Hydrogen in a spherical cavity with a screening cloud and a Neumann wall: local-energy bounds

In atomic units, H = −½∇² − 1/r + 0.5 − (1/54)r² acts in the 3D continuum region r < 3, with ∂ψ/∂r = 0 at r = 3. The terms after the first two are the potential of a uniform cloud of charge −1 that fills the ball. Bound E, the lowest level with ℓ = 0, from both sides. Levels are counted within that sector.

Bounds are rounded outwards (lower ones down, upper ones up). Gaps come from the printed numbers.

Put r = 3x and write the radial function as f(x). On 0 < x < 1,
  Hf = [−x f″ − 2f′ − (6 − 9x + 3x³)f]/(18x).
The boundary condition is f′(1) = 0. If f > 0 inside, E lies between the extremes of the local energy e = Hf/f (Barta). For e to stay finite, f needs f′(0) = −3f(0) (the cusp).

For f = a₀ + a₁x + a₂x² that means 3a₀ + a₁ = 0 and a₁ + 2a₂ = 0, so f = 2 − 6x + 3x². It has a zero between 0 and 1/2, since f(1/2) = −1/4, and gives no bound.

Degree 4 allows:
  f = 4 − 12x + 18x² − 12x³ + 3x⁴,
  f′ = −12 + 36x − 36x² + 12x³,
  f″ = 36 − 72x + 36x²,
  18x·Hf = −72x² + 162x³ − 90x⁴ − 27x⁵ + 36x⁶ − 9x⁷,
  e = (−8x + 18x² − 10x³ − 3x⁴ + 4x⁵ − x⁶)/(8 − 24x + 36x² − 24x³ + 6x⁴).
Expand both polynomials in x^j(1 − x)^(6 − j):
j | numerator | denominator | ratio
0 | 0 | 8 | 0.000
1 | −8 | 24 | −0.333
2 | −22 | 36 | −0.611
3 | −18 | 40 | −0.450
4 | −5 | 30 | −0.167
5 | 0 | 12 | 0.000
6 | 0 | 2 | 0.000
The denominators are positive, so f has no other zero and e is a weighted mean of the ratios. Rows 2 and 0, rounded outwards, prove −0.612 ≤ E ≤ 0.000. Subdivision sharpens that to −0.364 ≤ E ≤ 0.001, with e least near x = 0.43.

Degree 7 does better:
  f = 29 − 87x + 146x² − 160x³ + 126x⁴ − 69x⁵ + 24x⁶ − 4x⁷,
  f′ = −87 + 292x − 480x² + 504x³ − 345x⁴ + 144x⁵ − 28x⁶,
  f″ = 292 − 960x + 1512x² − 1380x³ + 720x⁴ − 168x⁵,
  18x·Hf = −93x + 261x² − 333x³ + 135x⁴ + 102x⁵ − 61x⁶ − 138x⁷ + 171x⁸ − 72x⁹ + 12x¹⁰,
  e = (−93 + 261x − 333x² + 135x³ + 102x⁴ − 61x⁵ − 138x⁶ + 171x⁷ − 72x⁸ + 12x⁹)/(522 − 1566x + 2628x² − 2880x³ + 2268x⁴ − 1242x⁵ + 432x⁶ − 72x⁷).
Expand both polynomials in x^j(1 − x)^(9 − j):
j | numerator | denominator | ratio
0 | −93 | 522 | −0.17816
1 | −576 | 3132 | −0.18391
2 | −1593 | 8892 | −0.17915
3 | −2700 | 15516 | −0.17401
4 | −3183 | 18252 | −0.17439
5 | −2629 | 15030 | −0.17492
6 | −1513 | 8676 | −0.17439
7 | −597 | 3384 | −0.17642
8 | −148 | 810 | −0.18272
9 | −16 | 90 | −0.17778
Rows 1 and 3 prove −0.18391 ≤ E ≤ −0.17401. Subdivision sharpens that to −0.18027 ≤ E ≤ −0.17538, with e least near x = 0.13.

The next level in the sector is Δ ≈ 0.708 higher. Polynomials fitted to flatten e about a numerical solution's energy, checked exactly, give:
degree | lower | upper | gap/Δ | seconds
4 | −0.29 | −0.05 | 0.34 | 0.007
6 | −0.1806 | −0.1743 | 0.0089 | 0.01
8 | −0.177548 | −0.177499 | 6.9e-5 | 0.01
10 | −0.17752338 | −0.17752295 | 6.1e-7 | 0.02

At E ≈ −0.1775 the eigenfunction's series begins 1 − 3x + 5.03x² − 5.57x³ + 4.59x⁴ − 2.88x⁵, and f/29 begins 1 − 3x + 5.03x² − 5.52x³ + 4.34x⁴ − 2.38x⁵. The printed f of degree 7 has ⟨r⟩ ≈ 1.813, against 1.813 for the eigenfunction (both uncertified). Its bounds are 0.0069 Δ apart, while its mean energy is only 1.2e-6 Δ above E (from unrounded values).

Local-energy bounds on the lowest level at four values of ℓ:
ℓ | lower | upper
0 | −0.17753 | −0.17752
1 | 0.18583 | 0.18584
2 | 0.58716 | 0.58717
3 | 1.10819 | 1.10820
So E lies below every level of ℓ = 1, 2 and 3.